Two-sided bounds on the four lowest S levels of charges −2, −3, +6 with masses 10, 1, ∞

Particles 1, 2 and 3 have charges −2, −3, +6 and masses 10, 1, ∞, and move in continuous space. With ħ = 1,
H = p₁²/20 + p₂²/2 − 12/r₁ − 18/r₂ + 6/r₁₂,
where r₁ and r₂ are measured from particle 3.
The S sector has L = 0 and even parity. Its continuum starts at E∞ = −720, the 1s energy of the pair (1, 3). Enclose its lowest levels E₁ ≤ E₂ ≤ E₃ ≤ E₄, relative to the binding energies Bₖ = E∞ − Eₖ.

Bounds and the final ranges are rounded outwards (lower ends down, upper ends up). Gaps, shortfalls and percentages in the text come from the printed numbers, unless stated otherwise.

Dropping the repulsion. Removing the positive term 6/r₁₂ lowers every level and leaves the hydrogenic energies −720/n₁² − 162/n₂², of which those with both particles above 1s lie in the continuum. So E₁ ≥ −882.00 (1s1s), E₂ ≥ −760.50 (1s2s), E₃ ≥ −738.00 (1s3s), E₄ ≥ −730.13 (1s4s) and E₅ ≥ −726.48 (1s5s). Particle 1's orbital is named first. The radial functions begin 1s ∝ exp(−120r₁), 1s ∝ exp(−18r₂), 2s ∝ (1 − 9r₂) exp(−9r₂), 3s ∝ (1 − 12r₂ + 24r₂²) exp(−6r₂) and 4s ∝ (1 − 13.5r₂ + 40.5r₂² − 30.4r₂³) exp(−4.5r₂).

Bazley's projection. Part of the repulsion can be put back: summed over the lowest j of these states, Cauchy–Schwarz gives 1/r₁₂ ≥ Σ |m⟩(D⁻¹)ₘₙ⟨n| with Dₘₙ = ⟨m|r₁₂|n⟩. For 1s1s, 1s2s, 1s3s and 1s4s,
D ≈ [0.0846, −0.0308, −0.0134, −0.00811; −0.0308, 0.334, −0.103, −0.0436; −0.0134, −0.103, 0.750, −0.211; −0.00811, −0.0436, −0.211, 1.33],
6D⁻¹ ≈ [74.3, 7.84, 2.73, 1.14; 7.84, 19.8, 3.20, 1.21; 2.73, 3.20, 8.92, 1.54; 1.14, 1.21, 1.54, 4.80],
whose diagonal keeps 71%, 74%, 75% and 72% of their mean repulsions 105, 26.6, 11.9 and 6.70. Adding such a matrix, unrounded, to the j energies and diagonalizing gives the bounds below, for some of the j tried. States left out keep their energies, and are named in brackets where they set a bound.
j | up to | E₁ ≥ | E₂ ≥ | E₃ ≥ | E₄ ≥ | E₅ ≥
1 | 1s1s | −811.04 | −760.50 (1s2s) | −738.00 (1s3s) | −730.13 (1s4s) | −726.48 (1s5s)
2 | 1s2s | −809.26 | −741.21 | −738.00 (1s3s) | −730.13 (1s4s) | −726.48 (1s5s)
3 | 1s3s | −808.81 | −740.93 | −730.13 (1s4s) | −728.71 | −726.48 (1s5s)
4 | 1s4s | −808.63 | −740.83 | −728.94 | −726.48 (1s5s) | −724.50 (1s6s)
5 | 1s5s | −808.54 | −740.78 | −728.92 | −724.90 | −724.50 (1s6s)
6 | 1s6s | −808.49 | −740.75 | −728.91 | −724.90 | −723.31 (1s7s)
7 | 1s7s | −808.46 | −740.73 | −728.90 | −724.90 | −723.09
16 | 1s16s | −808.38 | −740.69 | −728.89 | −724.89 | −723.09

Temple and Lehmann. Take the bound on E₅ as ρ = −723.09. No level lies between E₄ and ρ, so (H − E₄)(H + 723.09) ≥ 0. Any ψ with ⟨H⟩ < −723.09 and variance σ² then gives E₄ ≥ ⟨H⟩ − σ²/(−723.09 − ⟨H⟩). Temple's bound uses the fourth Rayleigh–Ritz function, and Lehmann's the function that maximizes the right-hand side, among
ψ = P(Ω) exp(−120r₁ − 3r₂) + P(Ω − 1) exp(−120r₁ − 15r₂) + P(Ω − 2) exp(−120r₁ − 74r₂),
where each P(n) is any polynomial of degree n in r₁, r₂, r₁₂ (absent for n < 0). For φ = exp(−120r₁ − 3r₂), with θᵢ the angle at particle i,
Hφ/φ ≈ −724.5 − 15/r₂ + 6/r₁₂,
[H, r₁₂]φ/φ ≈ −1.1/r₁₂ + 12 cos θ₁ + 3 cos θ₂,
so a factor 1 + 5.45r₁₂ cancels φ's pole at r₁₂ = 0. The table gives the Ritz upper bound, that function's variance, the two lower bounds, and the gap from Lehmann to Ritz.
Ω | terms | Ritz | σ² | Temple | Lehmann | gap/B₄ | seconds
1 | 5 | −13.7 | 188000 | – | – | – | 0.01
2 | 15 | −721.9 | 2310 | – | – | – | 0.02
3 | 34 | −724.52 | 1.47 | −725.6 | −724.81 | 0.064 | 0.06
4 | 65 | −724.5219 | 0.143 | −724.622 | −724.559 | 0.0082 | 0.2
5 | 111 | −724.5219 | 0.0156 | −724.533 | −724.5273 | 0.0012 | 0.5
6 | 175 | −724.5219 | 0.00331 | −724.5243 | −724.5232 | 2.9e-4 | 1
7 | 260 | −724.52191 | 0.001204 | −724.52276 | −724.52236 | 1.0e-4 | 3
Up to Ω = 2 the Ritz value exceeds −723.09, so no lower bound is given. Interval arithmetic certifies −724.52236 ≤ E₄ ≤ −724.52191, and the upper bound gives the scale B₄ ≈ 4.522.

A certificate of 11 terms:
ψ = (1 − 7.289r₂ + 13.82r₂² − 20.54r₂²r₁₂ + 20.37r₂r₁₂² − 6.728r₁₂³) exp(−120r₁ − 3r₂) + (−0.4279 − 5.87r₂ + 2.438r₁₂ − 8.182r₁₂²) exp(−120r₁ − 15r₂) + (0.5847r₁₂) exp(−120r₁ − 74r₂)
has ⟨H⟩ ≈ −724.544 and σ² ≈ 0.863. Subtracting 0.863/1.454 gives E₄ ≥ −725.14, which is 0.14 B₄ short of the upper bound. Refitting without each term in turn, with unrounded coefficients, multiplies the shortfall by 4.3, 4.7, 5.2, 3.9, 1.9, 1.4, 1.9, 3.2, 2.8, 2.1, 1.1. With so few terms the bound is still weaker than Bazley's −724.89.

Where the slack in E₄ is. By quadrature, each range of the larger distance holds these shares of the Ritz function's probability and variance:
max(r₁, r₂) | probability at Ω = 5 | σ² at Ω = 3 | σ² at Ω = 5
below 0.004 | < 0.1% | 0.4% | 7.9%
0.004 to 0.09 | 0.5% | 95.1% | 85.9%
0.09 to 2 | 44.5% | 4.4% | 6.0%
2 to 5 | 55.0% | 0.1% | 0.2%
above 5 | < 0.1% | < 0.1% | < 0.1%

Level 3. The lower bound on E₄, rounded down, now serves as ρ = −724.53, with
ψ = P(Ω) exp(−120r₁ − 5.2r₂) + P(Ω − 1) exp(−120r₁ − 38r₂) + P(Ω − 2) exp(−120r₁ − 270r₂). Its first term has Hφ/φ ≈ −733.52 − 12.8/r₂ + 6/r₁₂.
Ω | terms | Ritz | σ² | Temple | Lehmann | gap/B₃ | seconds
1 | 5 | −357.7 | 937000 | – | – | – | 0.01
2 | 15 | −726.72 | 1509.5 | −1416 | −739 | 1.5 | 0.02
3 | 34 | −727.96 | 210 | −790 | −728.32 | 0.045 | 0.05
4 | 65 | −728.047 | 18.2 | −733.3 | −728.066 | 0.0024 | 0.1
5 | 111 | −728.0518 | 1.051 | −728.36 | −728.0555 | 4.6e-4 | 0.5
6 | 175 | −728.05205 | 0.0457 | −728.066 | −728.05305 | 1.2e-4 | 2
7 | 260 | −728.05206 | 0.00498 | −728.0535 | −728.05243 | 4.6e-5 | 4
Up to Ω = 1 the Ritz value exceeds −724.53, so no lower bound is given. So −728.05243 ≤ E₃ ≤ −728.05206, and the upper bound gives the scale B₃ ≈ 8.052.

A certificate of 10 terms:
ψ = (1 − 5.17r₂ − 14.6r₂² + 108r₂²r₁₂ − 109r₂r₁₂² + 36.7r₁₂³) exp(−120r₁ − 5.2r₂) + (0.413 + 7.46r₁₂ + 158r₂r₁₂ − 57.1r₁₂²) exp(−120r₁ − 38r₂)
has ⟨H⟩ ≈ −727.940 and σ² ≈ 2.41. Subtracting 2.41/3.41 gives E₃ ≥ −728.65, which is 0.074 B₃ short of the upper bound. Refitted without each term in turn, the shortfall grows by factors of 8.5, 4.2, 5.9, 3.5, 1.6, 1.3, 9.2, 7.8, 2.9, 1.6.

Lehmann's bound on E₃ at Ω = 5, with other proved values of ρ, each rounded down, and its shortfall from the upper bound −728.05206:
level that ρ bounds, and how | ρ | E₃ ≥ | shortfall/B₃
E₄, Bazley, j = 4 | −726.48 | −728.0605 | 0.0010
E₄, Bazley, j = 16 | −724.89 | −728.0560 | 4.9e-4
E₄, as above | −724.53 | −728.0555 | 4.3e-4
Lehmann's method can also skip a level. Bazley gives E₅ ≥ −723.09, and if (H − E)(H + 723.09) is negative on a two-dimensional space, then two levels lie in between, so E₃ > E. At Ω = 5 that gives E₃ ≥ −728.0549, and cuts the shortfall from 4.3e-4 to 3.5e-4 B₃.

Level 2. The lower bound on E₃, rounded down, now serves as ρ = −728.1, with
ψ = P(Ω) exp(−120r₁ − 10r₂) + P(Ω − 1) exp(−120r₁ − 35r₂) + P(Ω − 2) exp(−120r₁ − 120r₂). Its first term has Hφ/φ ≈ −770 − 8/r₂ + 6/r₁₂.
Ω | terms | Ritz | σ² | Temple | Lehmann | gap/B₂ | seconds
1 | 5 | −727 | 7920 | – | – | – | 0.01
2 | 15 | −737.23 | 1550 | −907 | −741.3 | 0.22 | 0.02
3 | 34 | −738.09 | 234 | −762 | −738.34 | 0.014 | 0.06
4 | 65 | −738.170 | 24.4 | −740.6 | −738.191 | 0.0012 | 0.2
5 | 111 | −738.1762 | 1.83 | −738.36 | −738.1796 | 1.9e-4 | 0.6
6 | 175 | −738.17654 | 0.122 | −738.189 | −738.17742 | 4.8e-5 | 2
7 | 260 | −738.17656 | 0.0111 | −738.1777 | −738.17687 | 1.7e-5 | 4
Up to Ω = 1 the Ritz value exceeds −728.1, so no lower bound is given. At Ω = 2, by the unrounded values, Lehmann gives up about 0.49 in ⟨H⟩ to cut σ² from 1550 to 39.0. So −738.17687 ≤ E₂ ≤ −738.17656, and the upper bound gives the scale B₂ ≈ 18.18.

A certificate of 9 terms:
ψ = (1 − 4.1r₂ + 3.7r₂² − 100r₂³) exp(−120r₁ − 10r₂) + (−4.2r₂ + 5.3r₁₂ − 21r₂² + 94r₂r₁₂ − 41r₁₂²) exp(−120r₁ − 35r₂)
has ⟨H⟩ ≈ −737.784 and σ² ≈ 11.0. Subtracting 11.0/9.684 gives E₂ ≥ −738.92, which is 0.041 B₂ short of the upper bound. Refitted without each term in turn, the shortfall grows by factors of 27, 3.9, 1.0, 7.3, 2.9, 12, 1.1, 2.5, 1.8.

Uncertified moments of three trial functions for E₂, where a cusp is the mean logarithmic slope of ψ at contact:
function | Ritz, Ω = 2 | Lehmann, Ω = 2 | Ritz, Ω = 7
⟨r₁⟩ | 0.01250 | 0.01251 | 0.01250
⟨r₂⟩ | 0.4217 | 0.3923 | 0.4952
⟨r₁₂⟩ | 0.4220 | 0.3926 | 0.4954
⟨1/r₁₂⟩ | 3.491 | 3.940 | 3.004
cusp in r₁ (Kato's value: −120) | −120.0 | −120.0 | −120.0
cusp in r₂ (Kato's value: −18) | −41.04 | −18.49 | −17.91
cusp in r₁₂ (Kato's value: 5.455) | 4.53 | 4.95 | 5.41

Level 1. The lower bound on E₂, rounded down, now serves as ρ = −738.2, with
ψ = P(Ω) exp(−120r₁ − 20r₂) + P(Ω − 1) exp(−120r₁ − 50r₂) + P(Ω − 2) exp(−120r₁ − 120r₂). Its first term has Hφ/φ ≈ −920 + 2/r₂ + 6/r₁₂.
Ω | terms | Ritz | σ² | Temple | Lehmann | gap/B₁ | seconds
0 | 1 | −764.54 | 19390 | −1501 | −1501 | 10 | 0.01
1 | 5 | −791.79 | 2790 | −844 | −799.7 | 0.11 | 0.01
2 | 15 | −793.37 | 383 | −800.4 | −793.81 | 0.0060 | 0.02
3 | 34 | −793.441 | 21.8 | −793.84 | −793.482 | 5.6e-4 | 0.07
4 | 65 | −793.4433 | 1.19 | −793.465 | −793.4502 | 9.4e-5 | 0.2
5 | 111 | −793.4434 | 0.225 | −793.4475 | −793.4454 | 2.7e-5 | 0.5
6 | 175 | −793.44342 | 0.0819 | −793.4450 | −793.44413 | 9.7e-6 | 1
7 | 260 | −793.443422 | 0.0342 | −793.44405 | −793.44372 | 4.1e-6 | 3
At Ω = 2, by the unrounded values, Lehmann gives up about 0.13 in ⟨H⟩ to cut σ² from 383 to 30.6. So −793.44372 ≤ E₁ ≤ −793.443422, and the upper bound gives the scale B₁ ≈ 73.44.

A certificate of 8 terms:
ψ = (r₂ + 8r₂²r₁₂ − 3.2r₂r₁₂²) exp(−120r₁ − 20r₂) + (0.055 + 0.73r₂ + 0.28r₁₂ + 12r₂r₁₂ − 1.9r₁₂²) exp(−120r₁ − 50r₂)
has ⟨H⟩ ≈ −793.13 and σ² ≈ 74.3. Subtracting 74.3/54.93 gives E₁ ≥ −794.5, which is 0.014 B₁ short of the upper bound. Refitted without each term in turn, the shortfall grows by factors of 86, 1.2, 1.1, 130, 29, 9.5, 6.1, 1.3.

What mattered for E₁. With the space at Ω = 5 restricted in one way at a time, the unrounded bounds lie this far from the unrounded Ritz value at Ω = 7, in units of B₁:
restriction | terms | Ritz above | Lehmann below
full space | 111 | 7.9e-8 | 2.6e-5
without exp(−120r₁ − 50r₂) | 76 | 1.4e-6 | 1.0e-4
without exp(−120r₁ − 120r₂) | 91 | 1.2e-7 | 2.9e-5
no r₁₂ in P | 46 | 0.0028 | 0.090
even powers of r₁₂ in P | 69 | 2.0e-4 | 0.067
P linear in r₁₂ | 77 | 2.1e-5 | 0.0054
P quadratic in r₁₂ | 96 | 3.5e-7 | 1.4e-4
exact cusps for each exponential | 69 | 5.5e-7 | 7.8e-5

Bazley's slack. At j = 16, with an eigenvector of about 0.992 1s1s − 0.12 1s2s − 0.033 1s3s − 0.016 1s4s + …, the bound E₁ ≥ −808.38 falls short of the best upper bound by 0.20 B₁. By the unrounded bounds, adding the single state 2s2s recovers 0.0011% of the shortfall, 2p2p 0.13%, 2p3p 0.014% and 3p2p 0.021%. Adding 2s3s or 3s2s recovers under 0.001%. These gains needn't add, and these states together recover 0.20%.

What follows. Far out, particle 2 feels −12/r, so B = 72/ν² defines an effective quantum number ν. The last 3 columns show how far each lower bound falls short of the best upper one, divided by that level's scale.
k | Bₖ | ν | no repulsion | Bazley | Lehmann
1 | 73.443422 to 73.443720 | 0.9901 to 0.9902 | 1.2 | 0.20 | 4.1e-6
2 | 18.17656 to 18.17687 | 1.9902 to 1.9903 | 1.2 | 0.14 | 1.7e-5
3 | 8.05206 to 8.05243 | 2.9902 to 2.9903 | 1.2 | 0.10 | 4.6e-5
4 | 4.52191 to 4.52236 | 3.9900 to 3.9903 | 1.2 | 0.081 | 1.0e-4